Octupole sum rules for the m = 2 state of planar hydrogen, and the bounds that they give

In atomic units and the continuum, H = −½∇² − 1/r in the plane, and ψ is its nodeless state with m = 2, of energy E = −2/25. The operator W = (x + iy)³ raises its angular momentum by 3. Let w be the weights of the normalized Wψ on the levels of H, continuum included, and ω their energies above E, in units of 2|E|. From the sums t_k = Σw/ωᵏ, bound X = Σww′/(ω + ω′), this channel's dispersion sum for two such systems; and the weight w₁ of the lowest line. Bounds are rounded outwards. Widths are taken from the printed bounds; other table entries, intermediate steps and diagnostics use unrounded values.

With s = 2r/5, the reduced radial function of Wψ is g = s^(11/2) e⁻ˢ, with the moments ⟨s⁻²⟩ = 2/55, ⟨s⁻¹⟩ = 2/11, ⟨s⟩ = 6, ⟨s²⟩ = 39 and ⟨s³⟩ = 273. In its channel, K = (H − E)/(2|E|) acts as K sʲg = [(j + 3)sʲ⁻¹ − ½j(j + 10)sʲ⁻²]g. Its lowest levels are ω₁ = ½(1 − (5/11)²) = 48/121 and ω₂ = ½(1 − (5/13)²) = 72/169, and the continuum starts at ½. Since Kg = 3g/s, t₋₁ = 6/11 and t₋₂ = 18/55.

Inverse powers stay polynomial (Dalgarno–Lewis). Matching from the top power down gives K⁻¹g = (11/24 + s/4)g, K⁻²g = (1397/2880 + 127s/480 + s²/20)g and K⁻³g = (47839/69120 + 4349s/11520 + 41s²/480 + s³/120)g. So t₁ = 11/24 + 3/2 = 47/24, t₂ = ‖K⁻¹g‖²/‖g‖² = 121/576 + 11/8 + 39/16 = 2317/576, and likewise t₃ = 591907/69120, t₄ = 31086089/1658880 and t₅ = 1668352507/39813120. All sums to t₁₈ take 31 ms in exact arithmetic. They are moments in u = 1/ω, which lies between 0 and 121/48. Gauss's rule with k free nodes matches 2k moments, and Radau's, with one more node fixed, matches 2k + 1. If a function's next derivative keeps one sign, so does the error of either.

For X, the kernel uu′/(u + u′) has negative even derivatives in each variable, so Gauss's rule for w is too high. That for wω, with the kernel u²u′²/(u + u′), is too low. One node each gives 1/(2t₋₁) = 11/12 ≤ X ≤ t₁/2 = 47/48. Two nodes for w are the roots of 377/120 − 439u/120 + u², with 0.3571 at 1.377 and 0.6429 at 2.281. So X ≤ 0.3571²×0.68865 + 2×0.3571×0.6429×0.85877 + 0.6429²×1.1405 ≈ 0.9536. For wω they are 0.2147 at 1.239 and 0.3307 at 2.219.
k | last sum used | lower | upper | width/X
1 | t₁ | 0.916 | 0.980 | 6.7%
2 | t₃ | 0.9520 | 0.9536 | 0.17%
3 | t₅ | 0.952957 | 0.953002 | 0.0047%
4 | t₇ | 0.9529846 | 0.9529863 | 0.00018%
5 | t₉ | 0.952985611 | 0.952985679 | 7.1×10⁻⁶%
The closed-form spectrum gives X = 0.952986 to six digits (uncertified).

Under the weights w, u has mean 47/24 and variance 2317/576 − (47/24)² = 3/16. Cantelli's inequality limits the line at u₁ = 121/48 to w₁ ≤ (3/16)/(3/16 + (9/16)²) = 16/43 ≈ 0.3721. Every other state has u ≤ u₂ = 169/72, where u(u − u₂) ≤ 0. So w₁ ≥ (t₂ − u₂t₁)/(u₁(u₁ − u₂)) = (−31/54)/(3025/6912) = −3968/3025 ≈ −1.312, which says nothing. Higher rungs use the best p(u)² of degree 2k from above, and u(u − u₂)p(u)² from below.
k | last sum used | lower | upper | width/w₁
1 | t₂ | 0 | 0.373 | 230%
2 | t₄ | 0 | 0.237 | 146%
3 | t₆ | 0.120 | 0.191 | 44%
4 | t₈ | 0.151 | 0.174 | 14%
5 | t₁₀ | 0.1595 | 0.1663 | 4.2%
6 | t₁₂ | 0.1615 | 0.1637 | 1.4%
The closed-form spectrum gives w₁ = 0.162253 to six digits (uncertified).